Two unequal rooms joined by one door

The hard box 0 < x < 8, 0 < y < 6 has a thin hard wall at x = 6, open for 1 < y < 5. Bound the lowest levels of the continuum −∇².

Bounds, including those on the lowest level's shift, are rounded outwards (lower ones down, upper ones up). Gaps, percentages and the shift come from the printed numbers.

Without the wall, the first levels are 25π²/576 = 0.4284 and 13π²/144 = 0.8910. With the door shut, the first is π²/18 = 0.548311. At energy E, the mode sin qy with q = mπ/6 has κ = √(q² − E), and with unit value at the wall and zero at both ends, its slope drops there by D = κ(coth 6κ + coth 2κ).

Weinstein's method lowers the levels by relaxing ψ = 0 on the wall to the single condition ∫gψ dy = 0. Take g = 1 on (0, 0.75), 6 on (0.75, 1), 6 on (5, 5.25) and 1 on (5.25, 6), so that G = ∫g sin qy dy = [1 + 5 cos(3q/4) − 6 cos(q) + 6 cos(5q) − 5 cos(21q/4) − cos(6q)]/q. At E = 0.458:

m | κ | D | G | G²/D ≤
1 | 0.428771i | −0.29949 | 1.6167 | −8.727
3 | 1.4175 | 2.845 | 3.7095 | 4.837
5 | 2.529 | 5.058 | 3.272 | 2.117
7 | 3.602 | 7.204 | 0.860 | 0.103
9 | 4.6635 | 9.327 | −1.536 | 0.253
11 | 5.720 | 11.44 | −2.122 | 0.394
13 | 6.773 | 13.55 | −0.671 | 0.034
15 | 7.825 | 15.65 | 1.431 | 0.131
17 | 8.875 | 17.75 | 2.430 | 0.333
19 | 9.925 | 19.85 | 1.630 | 0.134

The modes that the table skips have G = 0. The later terms add at most 0.328, for a total of at most −0.063. A negative total means that the constraint removes the one level below E, so λ₁ ≥ 0.458. From above, let ψ solve −∇²ψ = Eψ in each room. Across the door it is piecewise linear, with 0 at the ends and 1 at 1.5, 2 at 3 and 1 at 4.5. Its transform is F = [−2 sin(q) + 4/3 sin(3q/2) + 4/3 sin(3q) + 4/3 sin(9q/2) − 2 sin(5q)]/q². At E = 0.465:

m | κ | D | F | F²D ≤
1 | 0.43686i | −0.3964 | 4.4462 | −7.836
3 | 1.41506 | 2.8400 | −1.39731 | 5.546
5 | 2.5276 | 5.055 | −0.3724 | 0.702
7 | 3.601 | 7.202 | −0.091 | 0.060
9 | 4.663 | 9.326 | 0.325 | 0.986
11 | 5.719 | 11.44 | 0.077 | 0.068
13 | 6.773 | 13.55 | −0.0551 | 0.042
15 | 7.824 | 15.65 | −0.117 | 0.215
17 | 8.875 | 17.75 | 0.0154 | 0.005
19 | 9.925 | 19.85 | 0.026 | 0.014

The modes that the table skips have F = 0. The later terms add at most 0.094, for a total of at most −0.104. This has the sign of ∫|∇ψ|² − Eψ², so λ₁ ≤ 0.465. With several functions of each kind the sums become matrices, whose negative eigenvalues count the levels. The first row below starts afresh, with a constant g on each piece of wall and a single hat function in each door, and later rows subdivide these, most finely near the wall's tips.

functions g, ψ | λ₁ | λ₂ | λ₃ | λ₄ | λ₁'s gap/shift | time
2, 1 | 0.451 to 0.478 | 0.941 to 1.011 | 1.313 to 1.371 | 1.684 to 1.716 | 31% | 0.1 s
6, 5 | 0.4582 to 0.4630 | 0.957 to 0.971 | 1.324 to 1.335 | 1.691 to 1.699 | 5.4% | 0.1 s
12, 11 | 0.4596 to 0.4608 | 0.9610 to 0.9641 | 1.325 to 1.328 | 1.693 to 1.695 | 1.4% | 0.1 s
26, 21 | 0.46004 to 0.46016 | 0.9621 to 0.9625 | 1.326 to 1.327 | 1.693 to 1.694 | 0.14% | 0.2 s

The shift of λ₁ from the shut room is 0.08815 to 0.08828, and the table divides by the first. That is 74% of what removing the wall would give, with 67% of it open.